Free energy of the hard-core lattice gas on the triakis triangular lattice with two types of bond

The infinite triakis triangular lattice has sites A, B and C in each cell (x,y). With a bare letter meaning cell 0, the bonds of type 1 are the translates of A–B, A–B(−1,0), A–B(0,−1), B–B(1,0), B–B(0,1) and B–B(1,−1); those of type 2 are the translates of B–C, B–C(−1,0) and B–C(0,−1). Each site holds n = 0 or 1 particles. The Boltzmann weight has a factor (1 − nᵢnⱼ) for each bond of type 1, (5/4)^(nᵢnⱼ) for each bond of type 2 and (3/2)^nᵢ for each site. Z sums these weights on a box of N sites with free boundaries. Bound p = lim (ln Z)/N, which is −βf per site.

Bounds are rounded outwards (lower ones down, upper ones up). Gaps and percentages come from the printed numbers.

Give the states 0, 1 independent probabilities (2/5, 3/5) on A and C; (1, 0) on B, which breaks no exclusion. By Gibbs–Bogoliubov, p is at least any state's entropy plus its mean log weight, here 0.4487 + (2/5) ln(3/2), so p ≥ 0.6108.

Order the sites by y, then x, then letter, and write the weight as a product of one factor W per site, which depends on that site and on a few earlier ones, its shield. Summing over the last site turns its W into a number R(shield), and so on backwards, so each site multiplies Z by between min R and max R. Moving a positive factor from some sites in one W to their translates in another leaves p unchanged, and can make R more even. Each site is numbered 0, and its shield 1, 2, … is the first k of its list, but always includes those before the semicolon, with which it interacts.
A: B(−1,0), B(0,−1); B(1,−1), B(2,−1), C(−1,0), C(0,−1), B(3,−1), B(−2,0), C(1,−1), B(4,−1), B(−3,0), B(5,−1)
B: A, C(−1,0), B(−1,0), B(1,−1), C(0,−1), B(0,−1); B(2,−1), B(3,−1), B(−2,0), C(1,−1), B(4,−1), B(−3,0)
C: B; B(2,−1), B(1,−1), B(3,−1), B(−1,0), C(1,−1), B(4,−1), B(−2,0), B(5,−1), C(2,−1), C(−1,0), B(−3,0)
States that break an exclusion within the shield cannot occur, and are left out.

With nothing moved, only the sites that interact with site 0 matter.
A: With the exclusion already obeyed on 1–2, W = (1 − n₀n₁)(1 − n₀n₂) · (3/2)^n₀, so R(00) = 1 + 3/2 = 5/2, R(01) = R(10) = 1.
B: With the exclusion already obeyed on 1–3, 1–6, 3–6 and 4–6, W = (1 − n₀n₁)(1 − n₀n₃)(1 − n₀n₄)(1 − n₀n₆) · (5/4)^(n₀n₂ + n₀n₅) · (3/2)^n₀, so R(000000) = 1 + 3/2 = 5/2, R(000010) = R(010000) = 1 + 15/8 = 23/8, R(010010) = 1 + 75/32 = 107/32, and otherwise R = 1.
C: W = (5/4)^(n₀n₁) · (3/2)^n₀, so R(0) = 1 + 3/2 = 5/2, R(1) = 1 + 15/8 = 23/8.
Hence 1 × 1 × 5/2 ≤ e^(3p) ≤ 5/2 × 107/32 × 23/8, and 0.305 ≤ p ≤ 1.060.

At k = 1, move factors from 1 of A to 0 of B; 2 of A to 0 of B; 1 of B to 0 of A; 3 of B to 0 of B; 4 of B to 0 of B; 6 of B to 0 of B and 1 of C to 0 of B.
A: With the exclusion already obeyed on 1–2, W = (1 − n₀n₁)(1 − n₀n₂) · (3/2)^n₀ · (30/13)^(n₁ + n₂) · (29/33)^n₀, so R(00) = 1 + 29/22 = 51/22, R(01) = R(10) = 30/13.
B: With the exclusion already obeyed on 1–3, 1–6, 3–6 and 4–6, W = (1 − n₀n₁)(1 − n₀n₃)(1 − n₀n₄)(1 − n₀n₆) · (5/4)^(n₀n₂ + n₀n₅) · (3/2)^n₀ · (13/30)^(2n₀) · (33/29)^(−2n₀ + n₁ + n₃ + n₄) · (10/13)^(n₀ − n₆) · (23/20)^n₀, so R(000000) = 1 + 0.192 = 1.192, R(000001) = R(000011) = R(010001) = R(010011) = 1.300, R(000010) = R(010000) = 1 + 0.241 = 1.241, R(001100) = R(001110) = R(011100) = R(011110) = R(100100) = R(100110) = R(110100) = R(110110) = 1.295, R(010010) = 1 + 0.301 = 1.301, and otherwise R = 1.138.
C: W = (5/4)^(n₀n₁) · (3/2)^n₀ · (20/23)^n₁, and R = 1 + 3/2 = 5/2 always.
Hence, rounding outwards, 30/13 × 1.137 × 5/2 ≤ e^(3p) ≤ 51/22 × 1.301 × 5/2, and 0.626 ≤ p ≤ 0.674.

Next, arbitrary moved factors are optimized for each side separately, the lower one by a local search. The upper bound is then the Markov entropy decomposition, which replaces the entropy per site by that of a site given its shield. Gaps are relative to Δ ≈ 0.645, the midpoint of the best bounds.
k | shield states | p ≥ | p ≤ | gap/Δ | time
1 | 33 | 0.636 | 0.653 | 2.6% | 0.2 s
2 | 35 | 0.636 | 0.653 | 2.6% | 0.2 s
3 | 38 | 0.639 | 0.653 | 2.2% | 0.2 s
4 | 44 | 0.639 | 0.653 | 2.2% | 0.2 s
6 | 86 | 0.6446 | 0.6478 | 0.50% | 0.2 s
8 | 224 | 0.64468 | 0.64548 | 0.12% | 0.3 s
10 | 740 | 0.64503 | 0.64519 | 0.025% | 2 s
12 | 2,056 | 0.645058 | 0.645151 | 0.014% | 17 s

The Bethe approximation, 0.6568, lies 1.8% of Δ above the best upper bound. At k = 8, the upper bound is 1.060 with nothing moved, 0.65282 with one-site factors, 0.64611 with pairs, 0.64549 with triples and 0.64548 with four-site factors, as with all factors.

The local distribution that attains the k = 12 upper bound has, uncertified, ⟨nᵢnⱼ⟩ = 0.050 on type 2 and ⟨nᵢ⟩ = 0.384, against 0 and 0.400 in the product state. With the weight (3/2)^(nᵢ) changed to w^(nᵢ), the bounds on p are these.
w | product state ≥ | k = 8 ≥ | k = 8 ≤
8/7 | 0.507 | 0.54565 | 0.54665
5/4 | 0.540 | 0.57708 | 0.57802
4/3 | 0.564 | 0.60045 | 0.60134
3/2 | 0.610 | 0.64468 | 0.64548
5/3 | 0.653 | 0.68596 | 0.68668
2 | 0.732 | 0.76120 | 0.76177
3 | 0.924 | 0.94512 | 0.94542